Power iteration with two-sided bounds for two electrons on a sawtooth ring of four triangles

The bonds ⟨ij⟩ are 1–2, 1–3, 1–7, 1–8, 2–3, 3–4, 3–5, 4–5, 5–6, 5–7, 6–7, 7–8. An up and a down electron hop with amplitude −t, and have energy U on the same site and V on bonded sites. Enclose the lowest eigenvalue E₀ for
  (a) t = 2; U = 3; V = 2
  (b) t = 1 on 1–3, 1–7, 3–5, 5–7 and 2 elsewhere; U = −4; V = −1
  (c) t = 2 on 1–3, 1–7, 3–5, 5–7 and 1 elsewhere; U = 4; V = 3

Bounds are rounded outwards (lower ones down, upper ones up). Percentages come from the rounded numbers as printed.

(a) Let ψ depend on the particles' sites, in the order named. No off-diagonal element is positive, so by Perron–Frobenius some ground state is nonnegative and has every symmetry. Up to the site permutations (1 3 5 7)(2 4 6 8) and (1 3)(4 8)(5 7), and exchanging the electrons, the amplitudes (with their weights) are ψ₁ on [1,1] (4), ψ₂ on [1,2] (16), ψ₃ on [1,3] (8), ψ₄ on [1,4] (16), ψ₅ on [1,5] (4), ψ₆ on [2,2] (4), ψ₇ on [2,4] (8), ψ₈ on [2,6] (4). The weight w counts the configurations that share an amplitude. H is symmetric for the squared norm Σ wψ², and ⟨H⟩ = Σ wψ(Hψ)/Σ wψ². On the amplitudes, H acts as
  (Hψ)₁ = 3ψ₁ − 8ψ₂ − 8ψ₃
  (Hψ)₂ = −2ψ₁ − 2ψ₃ − 2ψ₄ − 2ψ₆ − 2ψ₇
  (Hψ)₃ = −4ψ₁ − 4ψ₂ + 2ψ₃ − 4ψ₄ − 4ψ₅
  (Hψ)₄ = −2ψ₂ − 2ψ₃ − 2ψ₄ − 2ψ₅ − 2ψ₇ − 2ψ₈
  (Hψ)₅ = −8ψ₃ − 8ψ₄
  (Hψ)₆ = −8ψ₂ + 3ψ₆
  (Hψ)₇ = −4ψ₂ − 4ψ₄
  (Hψ)₈ = −8ψ₄

For any positive ψ, E₀ lies between the least and the greatest ratio Hψ/ψ (Collatz–Wielandt), taken entry by entry. A well-chosen constant minus H amplifies the ground state. Apply 1 − H repeatedly, removing common factors. Each row gives valid bounds, rounded outwards, with the first entry that sets each, and the best are kept:
ψ | Hψ | least ratio | greatest ratio
(1, 1, 1, 1, 1, 1, 1, 1) | (−13, −10, −14, −12, −16, −5, −8, −8) | −16.0000 (ψ₅) | −5.0000 (ψ₆)
(14, 11, 15, 13, 17, 6, 9, 9) | (−166, −114, −190, −148, −224, −70, −96, −104) | −13.1765 (ψ₅) | −10.3636 (ψ₂)
(180, 125, 205, 161, 241, 76, 105, 113) | (−2100, −1454, −2418, −1900, −2928, −772, −1144, −1288) | −12.1494 (ψ₅) | −10.1578 (ψ₆)
The last ψ has ⟨H⟩ = −17880336/1525240 ≤ −11.7229.

Hence −12.1494 ≤ E₀ ≤ −11.7229, a gap of 3.6% of the trial energy's depth below the best unsymmetrized configuration (at 0). Numerically (uncertified) E₀ ≈ −11.7341, so the lower bound has 97% of the slack.

(b) Now
  (Hψ)₁ = −4ψ₁ − 8ψ₂ − 4ψ₃
  (Hψ)₂ = −2ψ₁ − 2ψ₂ − 2ψ₃ − ψ₄ − 2ψ₆ − 2ψ₇
  (Hψ)₃ = −2ψ₁ − 4ψ₂ − ψ₃ − 4ψ₄ − 2ψ₅
  (Hψ)₄ = −ψ₂ − 2ψ₃ − ψ₄ − 2ψ₅ − 2ψ₇ − 2ψ₈
  (Hψ)₅ = −4ψ₃ − 8ψ₄
  (Hψ)₆ = −8ψ₂ − 4ψ₆
  (Hψ)₇ = −4ψ₂ − 4ψ₄
  (Hψ)₈ = −8ψ₄

Apply −2 − H repeatedly:
ψ | Hψ | least ratio | greatest ratio
(1, 1, 1, 1, 1, 1, 1, 1) | (−16, −11, −13, −10, −12, −12, −8, −8) | −16.0000 (ψ₁) | −8.0000 (ψ₇)
(14, 9, 11, 8, 10, 10, 6, 6) | (−172, −108, −127, −83, −108, −112, −68, −64) | −12.2858 (ψ₁) | −10.3750 (ψ₄)
(144, 90, 105, 67, 88, 92, 56, 52) | (−1716, −1041, −1197, −759, −956, −1088, −628, −536) | −11.9167 (ψ₁) | −10.3076 (ψ₈)
The last ψ has ⟨H⟩ = (−988416 − 1499040 − 1005480 − 813648 − 336512 − 400384 − 281344 − 111488)/(82944 + 129600 + 88200 + 71824 + 30976 + 33856 + 25088 + 10816) ≤ −11.4858.

Hence −11.9167 ≤ E₀ ≤ −11.4858, a gap of 5.8% of the trial energy's depth below the best unsymmetrized configuration (at −4). Numerically E₀ ≈ −11.5050, so the lower bound has 96% of the slack.

(c) Now
  (Hψ)₁ = 4ψ₁ − 4ψ₂ − 8ψ₃
  (Hψ)₂ = −ψ₁ + ψ₂ − ψ₃ − 2ψ₄ − ψ₆ − ψ₇
  (Hψ)₃ = −4ψ₁ − 2ψ₂ + 3ψ₃ − 2ψ₄ − 4ψ₅
  (Hψ)₄ = −2ψ₂ − ψ₃ − 2ψ₄ − ψ₅ − ψ₇ − ψ₈
  (Hψ)₅ = −8ψ₃ − 4ψ₄
  (Hψ)₆ = −4ψ₂ + 4ψ₆
  (Hψ)₇ = −2ψ₂ − 2ψ₄
  (Hψ)₈ = −4ψ₄

Apply 3 − H repeatedly:
ψ | Hψ | least ratio | greatest ratio
(1, 1, 1, 1, 1, 1, 1, 1) | (−8, −5, −9, −8, −12, 0, −4, −4) | −12.0000 (ψ₅) | 0.0000 (ψ₆)
(11, 8, 12, 11, 15, 3, 7, 7) | (−84, −47, −106, −79, −140, −20, −38, −44) | −9.3334 (ψ₅) | −5.4285 (ψ₇)
(117, 71, 142, 112, 185, 29, 59, 65) | (−952, −500, −1148, −817, −1584, −168, −366, −448) | −8.5622 (ψ₅) | −5.7931 (ψ₆)
The last ψ has ⟨H⟩ = (−445536 − 568000 − 1304128 − 1464064 − 1172160 − 19488 − 172752 − 116480)/(54756 + 80656 + 161312 + 200704 + 136900 + 3364 + 27848 + 16900) ≤ −7.7114.

Hence −8.5622 ≤ E₀ ≤ −7.7114, a gap of 11% of the trial energy's depth below the best unsymmetrized configuration (at 0). Numerically E₀ ≈ −7.7938, so the lower bound has 90% of the slack.